N-representability conditions along a potential curve: starting from one C–C σ bond and two C–H σ bonds of the molecule N=C1CCC1 with its C5–H12 bond stretched to 1.30 Å

We compare three geometries.
A. The molecule C₄H₇N (SMILES N=C1CCC1, with its heavy atoms numbered from the left), with its C5–H12 bond stretched from 1.09 to 1.30 Å. Bond lengths in Å: C4–C5 1.54; C5–H11 1.09.
B. The molecule C₄H₇N, with its C5–H12 bond stretched from 1.09 to 1.85 Å. Bond lengths in Å: C4–C5 1.54; C5–H11 1.09.
C. The molecule C₄H₇N, with its C5–H12 bond stretched from 1.09 to 2.75 Å. Bond lengths in Å: C4–C5 1.54; C5–H11 1.09.

We keep 6 electrons in 6 atom-centred combinations of RHF/6-31G orbitals, and freeze the other 32. They are 1 = sp(C4→C5), 2 = sp(C5→C4), 3 = sp(C5→H12), 4 = s(H12), 5 = sp(C5→H11), 6 = s(H11). At C, 3 = p(C5→H12).

H = Σ h_pq E_pq + ½ Σ (pq|rs)(E_pq E_rs − δ_qr E_ps), where E_pq = a_p†a_q + b_p†b_q, and a and b annihilate up and down electrons. Our bounds are for this finite model, defined by these rounded integrals, with h_pq = h_qp, (pq|rs) = (qp|rs) = (rs|pq) and all others zero. Repulsion integrals under 15 were replaced by their mean field. All energies are in millihartree. H leaves out the nuclear repulsion and the frozen electrons' energy, which change with the geometry, so only the gaps can be compared between geometries. Each integral is given at A/B/C.
h11 = −2148/−2082/−2021, h22 = −2831/−2725/−2615, h33 = −2830/−2594/−2402, h44 = −2027/−1757/−1422, h55 = −2872/−2770/−2664, h66 = −2132/−2081/−2020, h12 = −418/−413/−411, h13 = −20/16/42, h14 = −43/−22/−9, h15 = −32/−36/−37, h16 = −50/−51/−51, h23 = −64/−31/−3, h24 = −40/1/7, h25 = −79/−130/−122, h26 = −65/−64/−59, h34 = −243/−77/0, h35 = −81/−49/−9, h36 = −45/4/40, h45 = −33/−4/5, h46 = −55/−33/−18, h56 = −377/−387/−400
(11|11) = 780/779/777, (11|22) = 475/476/475, (11|33) = 353/344/340, (11|44) = 235/201/161, (11|55) = 357/354/351, (11|66) = 250/250/250, (22|22) = 785/794/797, (22|33) = 628/595/571, (22|44) = 338/269/200, (22|55) = 646/643/639, (22|66) = 375/372/369, (33|33) = 748/656/585, (33|44) = 436/333/232, (33|55) = 638/605/583, (33|66) = 372/362/356, (44|44) = 759/653/572, (44|55) = 341/271/200, (44|66) = 244/207/164, (55|55) = 799/812/817, (55|66) = 493/496/497, (66|66) = 813/815/817
(23|23) = 64/59/56, (25|25) = 67/65/62, (35|35) = 68/64/64
(11|12) = 15/0/0, (11|13) = −22/−24/−22, (11|15) = −22/−24/−26, (11|23) = 15/0/0, (11|25) = 19/19/18, (11|26) = 15/16/16, (11|35) = −25/−24/−22, (22|12) = 16/18/19, (22|23) = 22/0/0, (22|24) = 16/0/0, (22|25) = 26/25/23, (22|26) = 22/25/26, (22|34) = −25/−27/−27, (22|35) = −20/−22/−21, (22|36) = 17/0/0, (22|56) = −22/−21/−21, (33|13) = 17/0/0, (33|23) = 25/22/0, (33|25) = −24/0/0, (33|26) = 18/17/15, (33|34) = 0/−17/−19, (33|35) = 33/30/21, (33|36) = 20/16/0, (33|56) = −21/−15/0, (44|23) = 21/17/0, (44|25) = −20/0/0, (44|35) = 25/22/0, (55|15) = 19/21/22, (55|23) = −28/−29/−28, (55|24) = 15/0/0, (55|25) = 23/21/18, (55|34) = −26/−28/−27, (55|35) = 28/15/0, (55|45) = 16/0/0, (66|23) = −24/−23/−22, (66|25) = 20/19/17, (66|26) = −20/−22/−24, (66|35) = 19/0/0, (66|36) = −23/−29/−30, (66|56) = 23/22/21
(23|35) = 0/0/20

We want one set of conditions that bounds the energy E of the lowest singlet well at all three geometries. Which are needed where? The variational 2-RDM (two-electron reduced density matrix) lower bound, or bootstrap, is a semidefinite program. Its unknowns are the one- and two-body moments (expectation values), and it minimizes ⟨H⟩ under conditions that the true state meets. The moments that it finds, the minimizer, need not be those of any state. They can be taken real, and averaged over spin rotations. We start with the sum rules ⟨N⟩ = 6, ⟨E_pq N⟩ = 6⟨E_pq⟩ and ⟨S²⟩ = 0, and with ⟨O†O⟩ ≥ 0 for every O that removes two electrons (the P condition), adds two (Q) or moves one (G). At each step we try further conditions, going on to larger ones, up to a limit, if none gains much. We shortlist them by their results, and from that list keep the cheapest that lowers the largest gap at least two thirds as much as the best.

For orbital 1, say, α1 = a1†a1, β1 = b1†b1, α1′ = 1 − α1, S1 is its spin, and s1 projects on single occupation. Numbers are computed in floating point unless they are called proved. Proved bounds are rounded outwards. Unproved energies and gains can be off by 1 in their last digit, as we round them so that they add up. Working uses the printed numbers, an expectation value given without working uses the unrounded moments, and a 0 may be a small number rounded.

The upper bounds come from trial states. Their main configurations are given as the number of electrons in each orbital, with their weights rounded down.
At A, the lowest singlet eigenvector is at −10570.827, with 111111 21.6%, 111120 9.7%, 021111 7.7%, 112011 7.6%, 201111 6.9%, 111102 5.4%.
At B, the lowest singlet eigenvector is at −9857.368, with 111111 25.7%, 111120 11.4%, 021111 8.9%, 201111 8.4%, 111102 6.5%, 110211 4.6%.
At C, the lowest singlet eigenvector is at −9252.554, with 111111 30.8%, 111120 13.1%, 201111 10.4%, 021111 10.4%, 111102 8.1%, 201120 5.0%.

Step 1. P, Q and G leave gaps of 4.484, 5.105 and 6.916.

We look at A. We show a few of the moments, rounded, in units of 10⁻⁴. We mostly pick ones that differ a lot from the trial state's, or that a test below depends on.
moment | meaning | trial state | minimizer
S1·S2 | spin correlation of sp(C4→C5) and sp(C5→C4) | −4427 | −4489
S3·S5 | spin correlation of sp(C5→H12) and sp(C5→H11) | 156 | 199
S4·S5 | spin correlation of s(H12) and sp(C5→H11) | −167 | −201
S4·S6 | spin correlation of s(H12) and s(H11) | 156 | 197
E62 | an electron from sp(C5→C4) to s(H11) | 29 | 36
E32² | a pair from sp(C5→C4) to sp(C5→H12) | −56 | −105
E41E32 | electrons from sp(C4→C5) to s(H12) and from sp(C5→C4) to sp(C5→H12) | 75 | 150
Against the trial state, the minimizer changes the terms of H that move no electrons by −7.31. Among the others, it saves most on moving a pair from sp(C5→C4) to sp(C5→H12) (−0.32), then an electron from sp(C5→C4) to s(H11) (−0.31), then a pair from sp(C5→C4) to sp(C5→H11) (−0.28).

To find the numbered tests, we scan thousands of simple inequalities at the minimizer, and pick a few that it breaks, favouring short ones with a large estimated gain.

Erdahl's T1 condition is ⟨O†O + OO†⟩ ≥ 0 for any sum O of products of three annihilators. The three-body terms cancel.
(1) This tests the spins and occupations of sp(C4→C5), sp(C5→C4) and s(H12) with the T1 operators u = a1a2b4, v = a3a4b4 and w = b1a2a4, writing (u,v) for ⟨u†v + vu†⟩.
(u,u) = ⟨α1α2β4 + α1′α2′β4′⟩ = ⟨1 − α1 − α2 − β4 + α1α2 + α1β4 + α2β4⟩ = 10000 − 4921 − 5079 − 4690 + 1 + 2190 + 2499 = 0
(v,v) = ⟨α3α4β4 + α3′α4′β4′⟩ = ⟨1 − α3 − α4 − β4 + α3α4 + α3β4 + α4β4⟩ = 10000 − 5310 − 4690 − 4690 + 2 + 3139 + 1550 = 1
(w,w) = ⟨β1α2α4 + β1′α2′α4′⟩ = ⟨1 − β1 − α2 − α4 + β1α2 + β1α4 + α2α4⟩ = 10000 − 4921 − 5079 − 4690 + 2993 + 2190 + 2380 = 2873
(u,v) = ⟨a3†a4†a2a1⟩ = 1
(u,w) = ⟨−a1†b4†b1a4⟩ = 118
(v,w) = ⟨a3†b4†b1a2⟩ = 76
For O = 20u + 10v − w, (O,O) = 400(0) + 100(1) + 2873 + 400(1) − 40(118) − 20(76) = −2867, which is impossible. The trial state gives 3028.

We look at B.
moment | meaning | trial state | minimizer
S1·S4 | spin correlation of sp(C4→C5) and s(H12) | 177 | 262
S2·S3 | spin correlation of sp(C5→C4) and sp(C5→H12) | 191 | 281
S3·S5 | spin correlation of sp(C5→H12) and sp(C5→H11) | 213 | 297
S5·S6 | spin correlation of sp(C5→H11) and s(H11) | −4358 | −4438
E62 | an electron from sp(C5→C4) to s(H11) | −15 | −5
Against the trial state, the minimizer changes the terms of H that move no electrons by −9.65. Among the others, it saves most on moving an electron from sp(C5→C4) to s(H11) (−0.40), then a pair from sp(C5→C4) to sp(C5→H11) (−0.39), then an electron from sp(C4→C5) to sp(C5→H11) (−0.18).

(2) This tests the spins and occupations of sp(C5→H12), sp(C5→H11) and s(H11) with the T1 operators u = b3a5a6 and v = a3a5b6.
(u,u) = ⟨β3α5α6 + β3′α5′α6′⟩ = ⟨1 − β3 − α5 − α6 + β3α5 + β3α6 + α5α6⟩ = 10000 − 4876 − 5597 − 4403 + 2581 + 2294 + 3 = 2
(v,v) = ⟨α3α5β6 + α3′α5′β6′⟩ = ⟨1 − α3 − α5 − β6 + α3α5 + α3β6 + α5β6⟩ = 10000 − 4876 − 5597 − 4403 + 2779 + 2294 + 2961 = 3158
(u,v) = ⟨−a3†b6†b3a6⟩ = −199
For O = 18u + v, (O,O) = 324(2) + 3158 + 36(−199) = −3358, which is impossible. The trial state gives 1853.

We look at C.
moment | meaning | trial state | minimizer
S1·S4 | spin correlation of sp(C4→C5) and s(H12) | 208 | 351
S2·S3 | spin correlation of sp(C5→C4) and p(C5→H12) | 244 | 396
S3·S4 | spin correlation of p(C5→H12) and s(H12) | −6542 | −6599
S3·S5 | spin correlation of p(C5→H12) and sp(C5→H11) | 286 | 434
E52² | a pair from sp(C5→C4) to sp(C5→H11) | −55 | −131
Against the trial state, the minimizer changes the terms of H that move no electrons by −11.88. Among the others, it saves most on moving a pair from sp(C5→C4) to sp(C5→H11) (−0.48), then an electron from sp(C5→C4) to sp(C5→H11) (−0.47), then an electron from sp(C5→C4) to s(H11) (−0.23).

T2 is like T1, but for products of a creator followed by two annihilators.
(3) This tests the spins and occupations of p(C5→H12), s(H12) and sp(C5→H11) with the T2 operators u = b3†a3a4, v = b1†a1a4 and w = b5†a4a5.
(u,u) = ⟨α3β3′α4 + α3′β3α4′⟩ = ⟨β3 − α3β3 + α3α4 − β3α4⟩ = 4783 − 382 + 8 − 4408 = 1
(v,v) = ⟨α1β1′α4 + α1′β1α4′⟩ = ⟨β1 − α1β1 + α1α4 − β1α4⟩ = 4980 − 1965 + 2655 − 2421 = 3249
(w,w) = ⟨α4α5β5′ + α4′α5′β5⟩ = ⟨β5 + α4α5 − α4β5 − α5β5⟩ = 5550 + 2739 − 3041 − 2570 = 2678
(u,v) = ⟨−a1†b3†b1a3⟩ = −264
(u,w) = ⟨a3†b5†b3a5⟩ = −289
(v,w) = ⟨a1†b5†b1a5⟩ = 106
For O = 12u + v + w, (O,O) = 144(1) + 3249 + 2678 + 24(−264) + 24(−289) + 2(106) = −6989, which is impossible. The trial state gives 1180. Mixing in 6989/8169 ≈ 86% of the trial state would repair it, so alone it can close at most that much of the gap.

(4) This tests the spins and occupations of p(C5→H12), sp(C5→H11) and s(H11) with the T1 operators u = b3a5a6, v = a5a6b6 and w = a3a5b6.
(u,u) = ⟨β3α5α6 + β3′α5′α6′⟩ = ⟨1 − β3 − α5 − α6 + β3α5 + β3α6 + α5α6⟩ = 2
(v,v) = ⟨α5α6β6 + α5′α6′β6′⟩ = ⟨1 − α5 − α6 − β6 + α5α6 + α5β6 + α6β6⟩ = 6
(w,w) = ⟨α3α5β6 + α3′α5′β6′⟩ = ⟨1 − α3 − α5 − β6 + α3α5 + α3β6 + α5β6⟩ = 3260
(u,v) = ⟨−b6†b3 + b6†b3α5 + b6†b3α6⟩ = −12
(u,w) = ⟨−a3†b6†b3a6⟩ = −291
(v,w) = ⟨a6†a3 − a6†a3α5 − a6†a3β6⟩ = 44
For O = 14u + 3v + w, (O,O) = 196(2) + 9(6) + 3260 + 84(−12) + 28(−291) + 6(44) = −5186, which is impossible. The trial state gives 960. So alone it can close at most 5186/6146 ≈ 84% of the gap.

T2′ extends T2 by letting each of its two squares add its own single annihilators, on any of the same orbitals, to O. Braces limit O to some orbitals. Three sets in braces give the orbitals for each of O's three factors. We can ask that a few orbitals have a positive reduced density matrix, with only the electron numbers and spins that the other orbitals can complete. Its higher moments are new unknowns, shared with any other condition on those orbitals.
A condition's cost is its number of Lagrange multipliers: one for an equation or inequality, and r(r + 1)/2 for each spin block with r rows, which makes 2034 for P, Q and G. Its gain is the rise in the bound when we add it and solve again.
To search for good orbitals for a type of condition, we estimate the gains of many choices at one geometry, solve with up to three of the most promising, and list the best at that geometry. Other candidates may just take the orbitals of a numbered test. In all we solve with 16 conditions, and list 10.
condition | cost | gain at A | gain at B | gain at C | largest gap
(3) alone | 1 | 0.000 | 0.298 | 1.000 | 5.916
(4) alone | 1 | 0.046 | 0.203 | 0.846 | 6.070
T1 on {3}{5}{6} | 4 | 0.221 | 0.277 | 0.856 | 6.060
(1) with any coefficients | 6 | 0.221 | 0.000 | 0.063 | 6.853
T1 on {3,5,6} | 37 | 0.292 | 0.328 | 1.004 | 5.912
T2′ on {1,2} | 81 | 0.000 | 0.000 | 0.000 | 6.916
density matrix of {3,5,6} | 105 | 0.621 | 0.757 | 1.399 | 5.517
T1 on {1,2,3,4} | 220 | 1.090 | 0.983 | 1.517 | 5.399
density matrices of {3,4,5}, {3,5,6} and {4,5,6} | 315 | 0.832 | 0.958 | 1.568 | 5.348
T1 on {2,5}{3,4}{1,3,4,6} | 355 | 0.781 | 1.223 | 2.711 | 4.205
We keep T1 on {2,5}{3,4}{1,3,4,6}, and the gaps become 3.703, 3.882 and 4.205.

Step 2. The largest gap is at C.
moment | meaning | trial state | minimizer
s2 | sp(C5→C4) singly occupied | 5921 | 5961
S1·S6 | spin correlation of sp(C4→C5) and s(H11) | 115 | 166
S2·S5 | spin correlation of sp(C5→C4) and sp(C5→H11) | 118 | 169
E43 | an electron from p(C5→H12) to s(H12) | 6071 | 6123
E12E31 | electrons from sp(C5→C4) to sp(C4→C5) and from sp(C4→C5) to p(C5→H12) | −829 | −867

(5) This tests the amplitude for moving an electron from sp(C4→C5) to p(C5→H12) with the T1 operators u = a1a2b2, v = a1a2b3 and w = a2b2a3.
(u,u) = ⟨α1α2β2 + α1′α2′β2′⟩ = ⟨1 − α1 − α2 − β2 + α1α2 + α1β2 + α2β2⟩ = 34
(v,v) = ⟨α1α2β3 + α1′α2′β3′⟩ = ⟨1 − α1 − α2 − β3 + α1α2 + α1β3 + α2β3⟩ = 15
(w,w) = ⟨α2β2α3 + α2′β2′α3′⟩ = ⟨1 − α2 − β2 − α3 + α2β2 + α2α3 + β2α3⟩ = 1921
(u,v) = ⟨−b3†b2 + b3†b2α1 + b3†b2α2⟩ = −19
(u,w) = ⟨−a3†a1 + a3†a1α2 + a3†a1β2⟩ = −217
(v,w) = ⟨a3†b2†b3a1⟩ = −6
For O = 9u + 8v + w, (O,O) = 81(34) + 64(15) + 1921 + 144(−19) + 18(−217) + 16(−6) = −1103, which is impossible. The trial state gives 612. So alone it can close at most 1103/1715 ≈ 64% of the gap.

Doublet or quartet limits O to that spin.
We solve with 28 conditions, and list 12.
condition | cost | gain at A | gain at B | gain at C | largest gap
(5) alone | 1 | 0.000 | 0.000 | 0.027 | 4.178
(5) with any coefficients | 6 | 0.000 | 0.000 | 0.027 | 4.178
density matrix of {3,5,6} | 105 | 0.421 | 0.409 | 0.311 | 3.894
T1 on {4,6}{5,6}{3,4,5} | 130 | 0.623 | 0.479 | 0.374 | 3.831
T2 on {1,3,4}†{1,2}{1,4} | 276 | 0.433 | 0.192 | 0.022 | 4.183
T2 on {3,4,5}†{4,6}{5,6} | 276 | 0.430 | 0.378 | 0.138 | 4.067
density matrices of {1,2,3}, {1,3,4} and {3,5,6} | 315 | 0.943 | 0.779 | 0.795 | 3.410
T2 on {1,2,3,5,6}†{4}{2,3,4} | 380 | 0.347 | 0.205 | 0.188 | 4.017
T2′ on {1,2,3} | 606 | 0.098 | 0.112 | 0.178 | 4.027
T1 on {1,2,3,5,6} | 875 | 1.171 | 1.266 | 1.515 | 2.690
quartet T2 on {2,3,6}†{1,3,4,5,6}{2,3,4,5,6} | 1035 | 1.299 | 1.015 | 0.818 | 3.387
T2 on {1,2,3,4,5,6}†{3,5}{5,6} | 1074 | 0.694 | 0.681 | 0.766 | 3.439
We keep T1 on {1,2,3,5,6}, and the gaps become 2.532, 2.616 and 2.690.

Step 3. The largest gap is at C.
moment | meaning | trial state | minimizer
S1·S3 | spin correlation of sp(C4→C5) and p(C5→H12) | −263 | −308
S2·S3 | spin correlation of sp(C5→C4) and p(C5→H12) | 244 | 285
S2·S4 | spin correlation of sp(C5→C4) and s(H12) | −284 | −324
E43 | an electron from p(C5→H12) to s(H12) | 6071 | 6121
E53² | a pair from p(C5→H12) to sp(C5→H11) | −33 | −73

We solve with 13 conditions, and list 6.
condition | cost | gain at A | gain at B | gain at C | largest gap
T2′ on {1,2} | 81 | 0.000 | 0.000 | 0.000 | 2.690
density matrices of {2,3,4}, {3,4,5}, {3,4,6} and {3,5,6} | 420 | 0.565 | 0.312 | 0.358 | 2.332
density matrices of {1,2,3}, {1,2,4}, {3,5,6} and {4,5,6} | 420 | 0.521 | 0.434 | 0.267 | 2.423
T2′ on {4,5,6} | 606 | 0.011 | 0.025 | 0.023 | 2.667
density matrix of {2,3,4,6} | 860 | 1.196 | 1.146 | 0.817 | 1.873
quartet T2 on {2,3,5}†{1,3,4,5,6}{2,3,4,5,6} | 1035 | 0.975 | 0.818 | 0.460 | 2.230
We keep the density matrix of {2,3,4,6}, and the gaps become 1.336, 1.470 and 1.873.

Step 4. The largest gap is at C.
moment | meaning | trial state | minimizer
S1·S5 | spin correlation of sp(C4→C5) and sp(C5→H11) | −122 | −138
S1·S6 | spin correlation of sp(C4→C5) and s(H11) | 115 | 133
S2·S5 | spin correlation of sp(C5→C4) and sp(C5→H11) | 118 | 137
E43 | an electron from p(C5→H12) to s(H12) | 6071 | 6085
E52 | an electron from sp(C5→C4) to sp(C5→H11) | 96 | 99

We solve with 20 conditions, and list 10.
condition | cost | gain at A | gain at B | gain at C | largest gap
density matrix of {3,5,6} | 105 | 0.060 | 0.110 | 0.239 | 1.634
T1 on {1,3,4}{4,5,6}{4,5,6} | 328 | 0.121 | 0.096 | 0.229 | 1.644
T2 on {3,4}†{5,6}{3,4,5,6} | 355 | 0.040 | 0.028 | 0.098 | 1.775
density matrices of {1,2,3}, {1,2,4}, {3,5,6} and {4,5,6} | 420 | 0.095 | 0.153 | 0.315 | 1.558
density matrix of {2,3,5,6} | 860 | 0.499 | 0.646 | 0.906 | 0.967
T2 on {3,4,6}†{3,5,6}{4,5,6} | 1074 | 0.088 | 0.072 | 0.165 | 1.708
T2 on {3,4,5,6}†{3,4,5}{3,4,5,6} | 2130 | 0.171 | 0.175 | 0.247 | 1.626
all of T1 | 2695 | 0.837 | 0.783 | 1.026 | 0.847
quartet T2 on {1,3,4,5,6}†{1,3,4,5,6}{2,3,4,5,6} | 2850 | 0.594 | 0.590 | 0.705 | 1.168
T2′ on {3,4,5,6} | 2928 | 0.231 | 0.230 | 0.279 | 1.594
We keep the density matrix of {2,3,5,6}, and the gaps become 0.837, 0.824 and 0.967.

Step 5. The largest gap is at C.
moment | meaning | trial state | minimizer
S1·S3 | spin correlation of sp(C4→C5) and p(C5→H12) | −263 | −285
S1·S4 | spin correlation of sp(C4→C5) and s(H12) | 208 | 228
E43 | an electron from p(C5→H12) to s(H12) | 6071 | 6070
E52 | an electron from sp(C5→C4) to sp(C5→H11) | 96 | 101
E12E41 | electrons from sp(C5→C4) to sp(C4→C5) and from sp(C4→C5) to s(H12) | −554 | −496

(6) This tests the amplitude for moving an electron from sp(C5→C4) to s(H12) with the T1 operators u = a1a2a3, v = a1a3a4 and w = a3a4a5.
(u,u) = ⟨α1α2α3 + α1′α2′α3′⟩ = ⟨1 − α1 − α2 − α3 + α1α2 + α1α3 + α2α3⟩ = 1
(v,v) = ⟨α1α3α4 + α1′α3′α4′⟩ = ⟨1 − α1 − α3 − α4 + α1α3 + α1α4 + α3α4⟩ = 22
(w,w) = ⟨α3α4α5 + α3′α4′α5′⟩ = ⟨1 − α3 − α4 − α5 + α3α4 + α3α5 + α4α5⟩ = 25
(u,v) = ⟨a4†a2 − a4†a2α1 − a4†a2α3⟩ = 7
(u,w) = ⟨a4†a5†a2a1⟩ = −2
(v,w) = ⟨−a5†a1 + a5†a1α3 + a5†a1α4⟩ = 17
For O = 6u − 3v + 2w, (O,O) = 36(1) + 9(22) + 4(25) − 36(7) + 24(−2) − 12(17) = −170, which is impossible. The trial state gives 209. So alone it can close at most 170/379 ≈ 45% of the gap.

We solve with 13 conditions, and list 8.
condition | cost | gain at A | gain at B | gain at C | largest gap
(6) alone | 1 | 0.002 | 0.003 | 0.009 | 0.958
(6) with any coefficients | 6 | 0.005 | 0.006 | 0.010 | 0.957
density matrices of {1,2,3}, {1,2,4}, {1,2,5} and {1,2,6} | 420 | 0.002 | 0.012 | 0.036 | 0.931
quartet T2 on {2,3,5,6}†{5,6}{1,2,3,4,6} | 666 | 0.068 | 0.035 | 0.050 | 0.917
all of T1 | 2695 | 0.520 | 0.400 | 0.412 | 0.555
T2′ on {1,2,3,4} | 2928 | 0.079 | 0.066 | 0.072 | 0.895
T2′ on {1,2,3,5} | 2928 | 0.034 | 0.051 | 0.084 | 0.883
T2 on {1,3,4,5,6}†{3,4,5}{3,4,6} | 2950 | 0.054 | 0.028 | 0.033 | 0.934
We keep all of T1, and the gaps become 0.317, 0.424 and 0.555.

The non-parallelity error, the largest gap less the smallest, has gone from 2.432 to 0.238. For comparison, P, Q and G would leave 0.601, 1.059 and 1.238 with all of T1 at a cost of 2695, or 0.056, 0.088 and 0.100 with all of T2′ at a cost of 30201.

For the conditions that we kept, the Lagrange multipliers write H as a constant plus terms with nonnegative expectation values (a sum-of-squares certificate, too long to print). Rounding them and the trial states, checking in exact arithmetic and rounding the result outwards proves −10571.145 ≤ E(A) ≤ −10570.827, −9857.793 ≤ E(B) ≤ −9857.368 and −9253.110 ≤ E(C) ≤ −9252.554.
Evaluating the certificate in the trial state shows where the remaining gap at C is, rounded so as to add up: 0.005 in P, 0.017 in Q, 0.172 in G, 0.019 in the density matrix of {2,3,4,6}, 0.036 in the density matrix of {2,3,5,6} and 0.306 in all of T1. The other conditions have under 0.001 each.